Proving Temple's hypothesis for ¹Σ⁺, ³Σ⁺ and ³Π in two electrons on charges 5/2 and 5/4 at R = 1.25 bohr

Two electrons move in the continuum around fixed point charges: X(1) and X(2) are a distance R apart, where R = 1.25. In atomic units Ĥ = h₁ + h₂ + 1/r₁₂, with h = −∇²/2 − (5/2)/r_X(1) − (5/4)/r_X(2). Energies omit the Coulomb energy among the centres, (25/8)/1.25 = 2.5. The point group is C∞v, of whose rotations about the z axis only multiples of 45° are used to sort the states. In each of the sectors ¹Σ⁺ (totally symmetric), ³Σ⁺ and ³Π (transforming like x), the levels are E₀ ≤ E₁ ≤ …, with each multiplet counted once. How much repulsion must a bound on E₁ keep for Temple's inequality to bound E₀?

Bounds are rounded outwards (lower ones and ρ down, upper ones up). Gaps and widths come from the printed numbers, and the gaps are rounded up.

For a normalized ψ of K symmetrized correlated Gaussians, λ = ⟨Ĥ⟩ is an upper bound and r = (Ĥ − λ)ψ is the residual. If λ < ρ ≤ E₁, then (Ĥ − E₀)(Ĥ − ρ) ≥ 0, which gives Temple's E₀ ≥ λ − ‖r‖²/(ρ − λ). Even with half its kinetic energy, h is certified to stay above −7.5. So with T the electrons' kinetic energy and any s > 0, Ĥ + c ≥ (T + s)/2 for c = 15 + s/2. Dividing the product by Ĥ + c discounts the residual's short wavelengths, and gives the weighted bound E₀ ≥ λ − μ(ρ + c)/(ρ − λ) for a certified μ ≥ 2⟨r|(T + s)⁻¹|r⟩. Both norms are rounded up far enough to cover the rounding of λ.

The states of h below −0.35 are counted by the eigenvalues above 1 of its Birman–Schwinger kernel. Expanding that in 1300 Sturmians, with a bound on the rest, shows that eigenvalue number 31 is at most 0.924, so there are only 30: 10×σ + 6×π + 3×δ + φ. Gaussian orbitals |i⟩ approximate those, and 7×σ + 3×π + δ more, marked °, allow for correlation. Bounds on their residuals prove h ≥ Σ eᵢ|i⟩⟨i| − 0.35(1 − P), where P projects on all 45. These are the main ones used below, with their radius about the centre of charge, their mean inverse distance from each kind of centre (which shows where they sit) and their e:

orbital | √⟨r²⟩ | ⟨1/r_X(1)⟩ | ⟨1/r_X(2)⟩ | e
1σ | 0.767 | 2.45 | 0.89 | −4.167
2σ | 1.31 | 0.95 | 1.50 | −2.168
1π | 1.74 | 0.75 | 0.64 | −1.489
3σ | 2.31 | 0.70 | 0.46 | −1.297
4σ | 3.3 | 0.41 | 0.51 | −0.862
5σ | 2.7 | 0.48 | 0.50 | −0.844
2π | 2.9 | 0.43 | 0.44 | −0.798
3π | 4.0 | 0.36 | 0.32 | −0.701
6σ | 4.7 | 0.34 | 0.26 | −0.633
7σ | 6.2 | 0.23 | 0.27 | −0.469
4π | 5.9 | 0.24 | 0.24 | −0.446
5π | 5.0 | 0.24 | 0.24 | −0.445
12σ° | 3.7 | 0.64 | 1.13 | −0.158
13σ° | 4.4 | 0.62 | 0.54 | −0.075
8π° | 2.8 | 0.71 | 0.93 | −0.023
15σ° | 1.3 | 1.26 | 1.73 | 1.966

Without repulsion a configuration has its bare energy, the sum of its e. A state with an electron outside P is only known to lie above −4.167 − 0.35 = −4.517, a ceiling on every bound from these orbitals. Bazley's projection restores part of the repulsion: by Cauchy–Schwarz, 1/r₁₂ is at least the operator that is (Q r₁₂ Q)⁻¹ on a set Q of configurations and 0 elsewhere, so that replacement lowers every level. A bound is set either by an eigenvalue of the matrix inside Q or by something left outside. Q starts from the lowest two configurations. Each later step adds the lowest one outside if that holds the bound down, and otherwise the one that gains most at that step. The first few give a certificate: with their bare energies D on a diagonal and a rounded matrix M ≥ Q r₁₂ Q, completing squares in D + M⁻¹ − x leaves as many negative ones as there are eigenvalues below x. That is done with the exact M⁻¹ and shown rounded, without terms under 0.0005, and rounding M and x can leave it a little below the table's row for the same configurations. The conclusions use each table's last row, and not these short certificates. Each table also shows how far below λ the two bounds on E₀ fall with that ρ, rounded up.

¹Σ⁺ has 17·18/2 (σ⊗σ) + 9·10/2 (π⊗π) + 4·5/2 (δ⊗δ) + 1·2/2 (φ⊗φ) = 209 configurations. With K = 256 (22 s), λ = −6.95193272, ‖r‖² = 0.142, s = 5, c = 17.5 and μ = 6.42×10⁻⁷.

added to Q | its bare energy | ρ set by | ρ | ρ − λ | Temple gap | weighted gap
nothing |  | 1σ 2σ | −6.335 | 0.61693272 | 0.231 | 0.00001162
(1σ)² | −4.167 − 4.167 = −8.334 | 1σ 2σ | −6.335 | 0.61693272 | 0.231 | 0.00001162
1σ 2σ | −4.167 − 2.168 = −6.335 | Q's matrix | −5.588 | 1.36393272 | 0.105 | 0.00000561
1σ 4σ | −4.167 − 0.862 = −5.029 | Q's matrix | −5.573 | 1.37893272 | 0.103 | 0.00000556
1σ 15σ° | −4.167 + 1.966 = −2.201 | Q's matrix | −5.563 | 1.38893272 | 0.103 | 0.00000552
1σ 12σ° | −4.167 − 0.158 = −4.325 | Q's matrix | −5.555 | 1.39693272 | 0.102 | 0.00000549
1σ 7σ | −4.167 − 0.469 = −4.636 | Q's matrix | −5.546 | 1.40593272 | 0.102 | 0.00000546
all 209 |  | Q's matrix | −5.471 | 1.48093272 | 0.0959 | 0.00000522

Dropping the repulsion already gives ρ > λ. For the first three, with x = −5.574:

rows of M | rows of M⁻¹, to four decimals | diagonal of D + M⁻¹ − x
0.891  −0.185  −0.051 | 1.1579  0.1615  0.0353 | −1.6021
−0.185  1.403  −0.349 | 0.1615  0.7547  0.0831 | −0.0063
−0.051  −0.349  3.268 | 0.0353  0.0831  0.3154 | 0.8604

The quadratic form is about −1.602(v₁ − 0.101v₂ − 0.022v₃)² + 0.861(v₃ + 0.101v₂)² + 0.0013v₂². Outside Q nothing is below 1σ 3σ at −5.464, so E₁ ≥ −5.574, against the table's −5.573.

³Σ⁺ has 17·16/2 (σ⊗σ) + 9·8/2 (π⊗π) + 4·3/2 (δ⊗δ) = 178 configurations. With K = 256 (20 s), λ = −5.6530710, ‖r‖² = 0.127, s = 5, c = 17.5 and μ = 2.82×10⁻⁶.

added to Q | its bare energy | ρ set by | ρ | ρ − λ | Temple gap | weighted gap
nothing |  | 1σ 3σ | −5.464 | 0.1890710 | 0.672 | 0.0001796
1σ 2σ | −4.167 − 2.168 = −6.335 | 1σ 3σ | −5.464 | 0.1890710 | 0.672 | 0.0001796
1σ 3σ | −4.167 − 1.297 = −5.464 | 1σ 4σ | −5.029 | 0.6240710 | 0.204 | 0.0000564
1σ 4σ | −4.167 − 0.862 = −5.029 | 1σ 5σ | −5.011 | 0.6420710 | 0.198 | 0.0000549
1σ 5σ | −4.167 − 0.844 = −5.011 | Q's matrix | −5.002 | 0.6510710 | 0.196 | 0.0000542
1σ 6σ | −4.167 − 0.633 = −4.800 | Q's matrix | −4.994 | 0.6590710 | 0.193 | 0.0000536
1σ 13σ° | −4.167 − 0.075 = −4.242 | Q's matrix | −4.989 | 0.6640710 | 0.192 | 0.0000532
all 178 |  | Q's matrix | −4.966 | 0.6870710 | 0.185 | 0.0000515

Dropping the repulsion already gives ρ > λ. For the first three, with x = −5.003:

rows of M | rows of M⁻¹, to four decimals | diagonal of D + M⁻¹ − x
1.629  −0.088  −0.305 | 0.6257  0.0210  0.0571 | −0.7063
−0.088  2.173  0.164 | 0.0210  0.4626  −0.0212 | 0.0016
−0.305  0.164  3.280 | 0.0571  −0.0212  0.3112 | 0.2852

The quadratic form is about −0.706(v₁ − 0.030v₂ − 0.081v₃)² + 0.290(v₃ − 0.067v₂)² + 0.0010v₂². Outside Q nothing is below 1σ 5σ at −5.011, so E₁ ≥ −5.011.

³Π has 17·9 (σ⊗π) + 9·4 (π⊗δ) + 4·1 (δ⊗φ) = 193 configurations. With K = 256 (31 s), λ = −5.048828, ‖r‖² = 0.160, s = 5, c = 17.5 and μ = 5.63×10⁻⁶. This ψ also reaches ³Φ, which Bazley's bound puts above −4.517.

added to Q | its bare energy | ρ set by | ρ | ρ − λ | Temple gap | weighted gap
nothing |  | 1σ 2π | −4.965 | 0.083828 | 1.91 | 0.000842
1σ 1π | −4.167 − 1.489 = −5.656 | 1σ 2π | −4.965 | 0.083828 | 1.91 | 0.000842
1σ 2π | −4.167 − 0.798 = −4.965 | 1σ 3π | −4.868 | 0.180828 | 0.885 | 0.000394
1σ 3π | −4.167 − 0.701 = −4.868 | Q's matrix | −4.614 | 0.434828 | 0.368 | 0.000167
1σ 8π° | −4.167 − 0.023 = −4.190 | 1σ 4π | −4.613 | 0.435828 | 0.368 | 0.000167
1σ 4π | −4.167 − 0.446 = −4.613 | 1σ 5π | −4.612 | 0.436828 | 0.367 | 0.000167
1σ 5π | −4.167 − 0.445 = −4.612 | Q's matrix | −4.612 | 0.436828 | 0.367 | 0.000167
all 193 |  | Q's matrix | −4.604 | 0.444828 | 0.360 | 0.000164

Dropping the repulsion already gives ρ > λ. For the first three, with x = −4.614:

rows of M | rows of M⁻¹, to four decimals | diagonal of D + M⁻¹ − x
1.809  −0.157  −0.470 | 0.5735  0.0280  0.0702 | −0.4685
−0.157  2.867  0.139 | 0.0280  0.3508  −0.0094 | −0.0002
−0.470  0.139  3.782 | 0.0702  −0.0094  0.2735 | 0.0195

The quadratic form is about −0.469(v₁ − 0.060v₂ − 0.150v₃)² + 0.0300(v₃ − 0.174v₂)² + 0.0006v₂². Outside Q nothing is below 1σ 4π at −4.613, so E₁ ≥ −4.614.

Below, E₀ is enclosed by λ and the smallest gap. Separate Ritz calculations bound E₁ from above. The width of E₀'s enclosure is given relative to the ionization energy (the ion's ground energy, from a separate trial function, less this level's upper bound: −4.166 + 6.951 = 2.785 for ¹Σ⁺, −4.166 + 5.653 = 1.487 for ³Σ⁺, −4.166 + 5.048 = 0.882 for ³Π).

sector | leading configurations of E₀ → E₁ (uncertified) | E₀ | width | E₁ | E₁ − E₀
¹Σ⁺ | (1σ)² (95%) → 1σ 2σ (91%) | [−6.95193794, −6.95193272] | 0.00019% | [−5.471, −5.435] | [1.480, 1.517]
³Σ⁺ | 1σ 2σ (98%) → 1σ 3σ (93%) | [−5.6531225, −5.6530710] | 0.0035% | [−4.966, −4.961] | [0.687, 0.693]
³Π | 1σ 1π (94%) → 1σ 2π (82%) | [−5.048992, −5.048828] | 0.019% | [−4.604, −4.595] | [0.444, 0.454]

The second Ritz value of ψ's Gaussians, −4.959 in ³Σ⁺ and −4.578 in ³Π, is above E₁ and would be a false ρ. The lowest triplet is ³Σ⁺, as the same methods give ³Π ≥ −5.048992, ³Δ ≥ −4.578 and at least −4.517 in every other sector.